Ground state of 12 particles with the Yukawa repulsion exp(−r)/r in a 2D harmonic trap

12 identical classical particles move in 2 dimensions, each with the energy U = ρ²/2 at distance ρ from the centre. Each of the 66 pairs adds v = exp(−r)/r, with r the straight-line distance. Enclose the lowest energy E₀ over all configurations.

Bounds are rounded outwards (lower ones down, upper ones up). Gaps come from the printed bounds, and shares of the gap are rounded so that they add up.

The tangent in r² at r = 1.78 gives v ≥ 0.22642 − 0.041564r² (rounded outwards). As Σ_pairs r² ≤ 12 Σρ², each particle is left with U − 0.498768ρ² ≥ 0, and E₀ ≥ 14.94. A regular 12-gon at ρ = 1.42 has the distances 0.735, 1.42, 2.008, 2.46, 2.743, 2.84. Unrounded, they give v = 0.6523, 0.1702, 0.06684, 0.03475, 0.02346, 0.02057, with U = 1.0082, so E₀ ≤ 23.60.

The best of 600 numerical descents (3 mirror lines), with its particles grouped by ρ, and with distances and energies from the unrounded positions:
particles | ρ | azimuths φ (°) | nearest r | ΣU | Σv within
3 | 0.573 | 60 180 300 | 0.992 | 0.49222 | 1.12104
9 | 1.4 to 1.6 | 0 39 81 120 159 201 240 279 321 | 1.027 | 10.58994 | 3.99035
Pairs between rows add 4.48408. The total, verified and rounded up, gives E₀ ≤ 20.6777.

Let K(x, x′) = Σ_m K_m(ρ, ρ′) cos m(φ − φ′). If each K_m is a positive semidefinite form in a few functions of ρ, then Σ_ij K, with i = j included, is a sum of squares. Subtracting it and sharing the one-body terms among the pairs gives E₀ ≥ 66 min [v − 2K(x, x′) + W(x) + W(x′)] with W = [U − K(x, x)]/11. With functions adapted to the trial configuration above, a semidefinite program picks K at sampled positions, and the minimum is then bounded rigorously on small cells, and far out by the growth of U. Its dual, the relaxed optimum, is a pair distribution that no configuration need have. The table gives its (uncertified) particle count and mean ρ in zones cut midway between the rows above. Gaps are relative to 12a|v′(a)| = 8.44, with a = 1.03 the median nearest distance.
functions for m = 0, 1, … | relaxed optimum | lower bound | gap | seconds
3 1 1 1 | 8.66 at 0.9, 3.34 at 1.76 | 17.11 | 42% | 3.9
4 2 2 1 1 | 3.43 at 0.65, 8.57 at 1.48 | 19.63 | 12% | 4.1
5 3 3 2 2 1 1 1 | 3.45 at 0.63, 8.55 at 1.54 | 20.519 | 1.9% | 4.9
6 5 4 4 3 3 2 2 2 1 1 1 | 3.53 at 0.63, 8.47 at 1.56 | 20.6445 | 0.39% | 7.3
8 7 6 6 5 5 4 4 3 3 3 2 2 2 1 1 | 3.46 at 0.62, 8.54 at 1.56 | 20.6561 | 0.26% | 8.7

A harmonic costs nothing on a thin ring where its own sum vanishes. On the trial's largest row, the unrounded angles give Σ_ij cos m(φ − φ′) = 0, 0, 0.03, 0, 0, 0.11, 0, 0, 80.49, 0, 0, 0.48, 0, 0 for m = 1 to 14. Of the best kernel's gap of 0.0216 (with shares from unrounded values), 49% is the trial's Σ_ij K, led by m = 0 (38%), m = 3 (6%) and m = 9 (3%). Passing from sampled positions to whole cells loses 20%, and the rest is pairs above the minimum.

The number n of particles with ρ < 1 is 3 in the trial and 3.46 in the best kernel's relaxed optimum. Once n is fixed, pairs with two, one or no particles there can have separate minima. For n = 3 a new kernel gives 3 × 0.2989714 + 27 × 0.3111484 + 36 × 0.316009 ≥ 20.6742. One more kernel is made for n = 0 to 2 together and one for n = 4 to 12 together (31 s in all), and each n takes the best bound from any kernel, the earlier ones included:
n | E, at least
0 | 20.9193
1 | 20.8616
2 | 20.7711
3 | 20.6742
4 | 20.6750
5 | 20.7616
6 to 12 | 20.8541
Bounds above 20.6777 rule out all but n = 3 and 4 for a ground state. In all, 20.6742 ≤ E₀ ≤ 20.6777, a gap of 0.041% against the tangent's 68%.